Spin conditions in density-matrix bounds: BeSi⁺ at 2.8 Å, (5e, 8o)

The bond is stretched from 2.30 to 2.8 Å. H is the Coulomb Hamiltonian of 5 electrons in the 8 natural orbitals of a CASSCF/cc-pVDZ solution, averaged equally over ²B₂ and ⁴B₂, with 6 inner orbitals (4 a₁, 1 b₁, 1 b₂) kept full. This finite model is defined by its integrals in double precision, and its lower bounds say nothing about the continuum.

Orbitals (C2v labels; main atomic weights; outer means beyond the valence shells):
1 (a₁): Si 3sσ
2 (a₁): σ; Be 2s 63%, Si 3p 29%
3 (b₂): Si 3pπ
4 (a₁): nonbonding σ; Si 3p 49%, Be 2s 26%
5 (b₁): Si 3pπ
6 (a₁): partly outer
7 (b₂), 8 (b₁): outer Si dπ

The determinant Φ with occupations |22100000⟩ and unpaired spins up lies at −303.1723 hartree. E is H's lowest doublet eigenvalue, in millihartree (mEh) from there, and −E will be called the correlation energy. How much does each way of imposing the spin tighten the lower bound, and can the bounds order the doublet and the quartet of this H?

Energy bounds are rounded outwards (lower ones down, upper ones up). The gaps and percentages that follow come from the printed numbers.

⟨H⟩ is linear in the one- and two-electron density matrices (the moments), so its minimum under conditions that every state obeys is a lower bound, here certified in interval arithmetic. The minimizing moments are called the optimum. With annihilators a, occupations n = a†a and their total N, ⟨B†B⟩ ≥ 0 for any linear combination B of monomials aa (D), a†a† (Q) or a†a (G). For aaa (T1) or a†aa (T2), the three-electron terms cancel in ⟨B†B + BB†⟩ ≥ 0. T2′ is ⟨B†B + CC†⟩ ≥ 0, where C is of type a†aa and B adds single annihilators to it.

Full CI (252 ²B₂ functions) gives a state Ψ with the leading weights |22100000⟩ 0.849, |20120000⟩ 0.077, |21110000⟩ 0.022, |02102000⟩ 0.012, |11110100⟩ 0.0071, |12100100⟩ 0.0048 and occupations 1.936, 1.793, 0.995, 0.198, 0.040, 0.021, 0.013, 0.006. Another doublet lies only about 22 mEh higher, so an optimum may resemble a mixture of states more than Ψ. Ψ proves E ≤ −70.859 and is numerically exact, so a lower bound's gap to that is its own slack. The lowest quartet (⁴B₂, led by |21110000⟩ 0.946, |01112000⟩ 0.014) is at most −27.970 and the lowest sextet (⁶A₂, led by |11111000⟩ 0.979, |11110001⟩ 0.011) is at most 144.4.

With only ⟨X(N − 5)⟩ = 0, for X = 1 or a†a, every spin is admitted. ⟨X(S_z − 1/2)⟩ = 0 admits every S ≥ 1/2. ⟨S²⟩ = 3/4 can also be put on spin-averaged moments. One can also fix ⟨S²⟩ together with any S_z of the doublet. In the top component, S_z = 1/2, which is Ψ's and has 3 ↑ and 2 ↓ electrons, ⟨S₋S₊⟩ = 3/4 − 1/2×3/2 = 0, so ⟨XS₊⟩ = 0 as well.

Lower bounds on E, with gaps over the correlation energy (– was not run):
imposed | moments | DQG | DQG+T1 | DQG+T1+T2′ | seconds | ⟨S²⟩ at DQG
no spin | 352 | −95.7 (35%) | −89.76 (27%) | −72.560 (2.4%) | 0.08/0.2/1.4 | 0.63
S², averaged | 352 | −95.3 (34%) | −89.22 (26%) | −72.362 (2.1%) | 0.09/0.2/1.6 | 0.75
S_z = 1/2 alone | 876 | −85.45 (21%) | −81.47 (15%) | – | 0.5/0.9 | 0.81
S², S_z = 1/2, S₊ | 876 | −84.63 (19%) | −80.98 (14%) | −71.369 (0.72%) | 0.5/0.9/8.3 | 0.75

The top component closes 44% of the averaged DQG gap. In a true doublet, the projection theorem gives that component's n↑, n↓ = n/2 ± 2/3 ⟨s·S⟩ for an orbital with occupation n and spin s. At the DQG optima (uncertified):
orbital | n↑, n↓ in Ψ | top component | averaged n | averaged ⟨s·S⟩ | implied n↑, n↓
1 | 0.974, 0.961 | 0.964, 0.954 | 1.907 | −0.011 | 0.946, 0.961
2 | 0.902, 0.891 | 0.904, 0.846 | 1.779 | 0.020 | 0.903, 0.876
3 | 0.972, 0.023 | 0.841, 0.039 | 0.842 | 0.645 | 0.851, −0.009
4 | 0.105, 0.093 | 0.206, 0.108 | 0.322 | 0.102 | 0.229, 0.093
5 | 0.020, 0.020 | 0.043, 0.031 | 0.083 | 0.023 | 0.057, 0.026
6 | 0.014, 0.007 | 0.021, 0.010 | 0.033 | −0.017 | 0.005, 0.028
7 | 0.010, 0.003 | 0.015, 0.005 | 0.022 | −0.011 | 0.004, 0.018
8 | 0.003, 0.003 | 0.006, 0.005 | 0.012 | −0.002 | 0.005, 0.007
No doublet has n₃↓ = −0.009.

With S_z = 1/2 alone, the DQG optimum breaks ⟨XS₊⟩ = 0 for X = a†₃↓a₃↑.
term of XS₊ | Ψ | that optimum
a†₁↑a†₃↓a₃↑a₁↓ | 0.000 | −0.003
a†₂↑a†₃↓a₃↑a₂↓ | −0.010 | −0.005
n₃↓ − n₃↑n₃↓ | 0.020 | 0.052
a†₃↓a†₄↑a₄↓a₃↑ | −0.009 | 0.001
a†₃↓a†₅↑a₅↓a₃↑ | 0.000 | 0.009
a†₃↓a†₆↑a₆↓a₃↑ | −0.001 | −0.005
a†₃↓a†₇↑a₇↓a₃↑ | 0.000 | −0.003
a†₃↓a†₈↑a₈↓a₃↑ | 0.000 | 0.000
sum | 0.000 | 0.046

Even in the top component, the DQG optimum violates T1, for example on orbitals 2 [σ], 4 [nonbonding σ] and 6 [partly outer]. Take B₁ = a₆↑a₄↓a₄↑ and B₂ = a₆↑a₄↓a₂↑ (braces are anticommutators).
rounded mean of | Ψ | DQG
{B₁†, B₁} = n₄↑n₄↓n₆↑ + (1−n₄↑)(1−n₄↓)(1−n₆↑) = 1 − n₄↑ − n₄↓ − n₆↑ + n₄↑n₄↓ + n₄↑n₆↑ + n₄↓n₆↑ | 0.875 | 0.771
{B₂†, B₂} = n₂↑n₄↓n₆↑ + (1−n₂↑)(1−n₄↓)(1−n₆↑) | 0.013 | 0.002
{B₁†, B₂} = [n₄↓n₆↑ − (1−n₄↓)(1−n₆↑)]a†₄↑a₂↑ = −(1 − n₄↓ − n₆↑)a†₄↑a₂↑ | −0.059 | −0.074
In the last column the cross term's size exceeds the Cauchy–Schwarz limit √(0.771×0.002) = 0.039. For B = B₁ + 7B₂, ⟨B†B + BB†⟩ = 0.771 + 49×0.002 − 14×0.074 = −0.167, against 0.686 in Ψ. Alone, this 2×2 block gives E ≥ −84.59, closing 0.3% of the gap.

There too, the DQG optimum violates T2, for example on orbitals 2 [σ] and 5 [Si 3pπ]. For B = a†₅↑a₅↓a₂↓, {B†, B} = n₂↓(1−n₅↑)n₅↓ + (1−n₂↓)n₅↑(1−n₅↓) = n₅↑ − n₂↓n₅↑ + n₂↓n₅↓ − n₅↑n₅↓ has the mean 0.003 in Ψ, but −0.004 in that optimum. Alone, this inequality gains next to nothing.

With averaged moments, the DQG optimum violates T1, for example on orbitals 2 [σ], 3 [Si 3pπ] and 4 [nonbonding σ]. For B = a₄↑a₃↓a₂↑, {B†, B} = n₂↑n₃↓n₄↑ + (1−n₂↑)(1−n₃↓)(1−n₄↑) = 1 − n₂↑ − n₃↓ − n₄↑ + n₂↑n₃↓ + n₂↑n₄↑ + n₃↓n₄↑ has the mean 0.024 in the averaged Ψ, but −0.005 in that optimum.

The quartet is bounded with averaged moments and ⟨S²⟩ = 15/4. With the top component's bounds and the two trial energies, that encloses its height above the doublet.
conditions | quartet ≥ | at least | at most
DQG | −48.1 | −48.1 − (−70.859) = 22.759 | −27.970 − (−84.63) = 56.660
DQG+T1 | −41.38 | −41.38 − (−70.859) = 29.479 | −27.970 − (−80.98) = 53.010
DQG+T1+T2′ | −30.99 | −30.99 − (−70.859) = 39.869 | −27.970 − (−71.369) = 43.399
DQG proves that the doublet is the lower of the two in these orbitals, and the last rung pins the splitting to a width of 3.530, or 8.2% of the trial energies' difference.